The dipole moment μ_y of nitrosyl chloride from energy bounds alone

Nitrosyl chloride, ClNO, lies in the yz plane, with z pointing from N to O and Cl on the +y side. It has Cl–N = 2.00 Å, N–O = 1.14 Å and ∠ClNO = 114°. Ĥ is the Coulomb Hamiltonian of 8 electrons (24 more are frozen) in 8 orbitals: 2a″² 3a″² 12a′² 13a′² of Hartree–Fock (RHF) in cc-pVDZ, and the span of their 4 most occupied MP2 natural virtuals. Its rounded integrals define a finite-basis problem, not the continuum one. Energies are in mEh, with totals counted from E(RHF) = −588.713 Eh. The Fock levels are 2a″ −729 (58% on O), 3a″ −451, 12a′ −451, 13a′ −426 (57% on Cl), 4a″ 133 (57% on N), 14a′ 136 (52% on N), 15a′ 992 and 5a″ 998. Percentages are uncertified weights of orbitals on atoms and, below, of vectors in excitations i → a of the RHF determinant (only the largest are listed).

ψ is the lowest of 900 ¹A′ states (in Cs), and A is the dipole moment μ_y, Σqy over all charges q, about the centre of nuclear charge (in D). Operators are projected on these states. Enclose ⟨A⟩ in ψ from the concavity of the lowest energy of Ĥ + λA, using a sharp floor under the second level and these trial states, found anew at each λ in fixed orbitals: configuration interaction truncated by excitation rank. Bounds are rounded outwards. Widths are taken from the printed bounds; other table entries, intermediate steps and diagnostics use unrounded values.

As exceptions, the worked example's bounds on ⟨A⟩, its δ, each λ* and ratios quoted in the text come from the printed numbers. The Ritz bound U is rounded up, and Temple's L down.

Shell by shell, RHF gives 4.590 (frozen electrons) + 2×4.561 (2a″) − 2×3.793 (3a″) − 2×3.808 (12a′) − 2×0.239 (13a′) ≈ −1.97. A's spectrum lies between A₋ = −28.5 and A₊ = 24.3. With ψ as a trial state, the lowest ¹A′ level of Ĥ + λ(A + 2) obeys E₀(λ) ≤ E₀(0) + λ(⟨A⟩ + 2). So ⟨A⟩ is enclosed by a Ritz bound U ≥ E₀(0) and Temple's L = E − σ²/(β − E) ≤ E₀(±λ), where E and σ are a trial state's mean energy and spread. β is the second level (at λ = 0, 48% 12a′ → 14a′) rounded down, and is proved by an untimed Cholesky factorization after lifting the lowest state. λ is in mEh per D.

CISDT (289 functions) has U = −91.6. At λ = 20, L = −106.28 − 94.210²/(190 + 106.28) ≈ −136.3, so ⟨A⟩ ≥ −2 + (−136.3 + 91.6)/20 ≈ −4.3. At λ = −20, L = −117.63 − 95.271²/(81 + 117.63) ≈ −163.4, so ⟨A⟩ ≤ −2 + (−91.6 + 163.4)/20 ≈ 1.6.
λ | E | σ | β | L | ⟨A⟩
−100 | −661.8 | 95.2 | −499 | −717.5 | ≤ 4.3
−50 | −235.7 | 74.1 | −96 | −275.1 | ≤ 1.7
−20 | −117.6 | 95.3 | 81 | −163.4 | ≤ 1.6
−10 | −99.6 | 102 | 122 | −146.9 | ≤ 3.6
−5 | −94.3 | 104 | 139 | −140.9 | ≤ 7.9
0 | −91.7 | 105 | 153 | −136.6 | –
5 | −91.5 | 104 | 164 | −133.8 | ≥ −10.5
10 | −93.8 | 102 | 174 | −132.6 | ≥ −6.1
20 | −106.3 | 94.2 | 190 | −136.3 | ≥ −4.3
50 | −203.5 | 74.5 | 194 | −217.5 | ≥ −4.6
100 | −496.9 | 125 | 82 | −524.1 | ≥ −6.4

Summed over excited states, the uncertified curvature −E₀″(0) is χ = 2×4.50²/446 (77% 13a′ → 14a′) + … ≈ 0.0950. If the uncertainty δ = U − L(0) = 45.0 and χ stayed constant, ±λ would give a width of 2δ/λ + χλ, which is least, 5.8, at λ* = √(90.0/0.0950) ≈ 31. Of the actual 5.9, rounding aside, about 59% comes from the errors of L, 33% from curvature and the rest from the error of U.

For each trial space, trying round λ in a range set by λ*, the excitation gap and A's spread, and with the width in units of 0.257, the distance from RHF's −1.968 to the uncertified true −1.711:
trial | dimension | ms each | δ | λ* | best λ tried | lower | upper | width
RHF | 1 | <0.1 | 810 | 130 | 50, −20 | −25 | A₊ | 190
CISD | 81 | 1 | 52 | 33 | ±20 | −5.2 | 3.7 | 35
CISDT | 289 | 7 | 45 | 31 | ±20 | −4.3 | 1.6 | 23
CISDTQ | 611 | 41 | 1.4 | 5.4 | ±5 | −2.3 | −1.1 | 4.7
CISDTQ5 | 819 | 91 | 1.0 | 4.6 | ±5 | −2.15 | −1.26 | 3.5
CISDTQ56 | 891 | 120 | 0.0077 | 0.40 | ±0.5 | −1.750 | −1.671 | 0.31

From CISDT to CISDTQ56, δ shrinks 5800-fold and the width 75-fold. The RHF value, −1.9684, is first excluded by CISDTQ56, and that proves that correlation in this space raises ⟨A⟩ by 0.218 to 0.298 D. ⟨A⟩ is negative, as CISDTQ is the first to prove. Of the uncertified shift, 0.257, changes of occupation (chiefly 2a″ −0.066, 3a″ −0.025, 13a′ −0.078, 4a″ +0.080 and 14a′ +0.083) supply 0.163. The other 0.094 is off-diagonal, A_pq times the density matrix, with its largest terms from 3a″–4a″ (2×1.32×0.0430 ≈ 0.11), 13a′–14a′ (2×3.81×0.00337 ≈ 0.026) and 2a″–3a″ (2×0.893×(−0.0113) ≈ −0.020).

Varying ∠ClNO, with new orbitals, CISDTQ56 gives:
∠ClNO | RHF value | β − U | δ | λ | lower | upper
90° | −2.43 | 222 | 0.0095 | ±0.5 | −2.233 | −2.138
114° | −1.97 | 249 | 0.0077 | ±0.5 | −1.750 | −1.671
120° | −1.84 | 245 | 0.0079 | ±0.5 | −1.617 | −1.541
140° | −1.36 | 210 | 0.0086 | ±0.5 | −1.159 | −1.094
160° | −0.83 | 151 | 0.012 | ±1 | −0.636 | −0.584

So ⟨A⟩ rises at each step from 90° to 160°.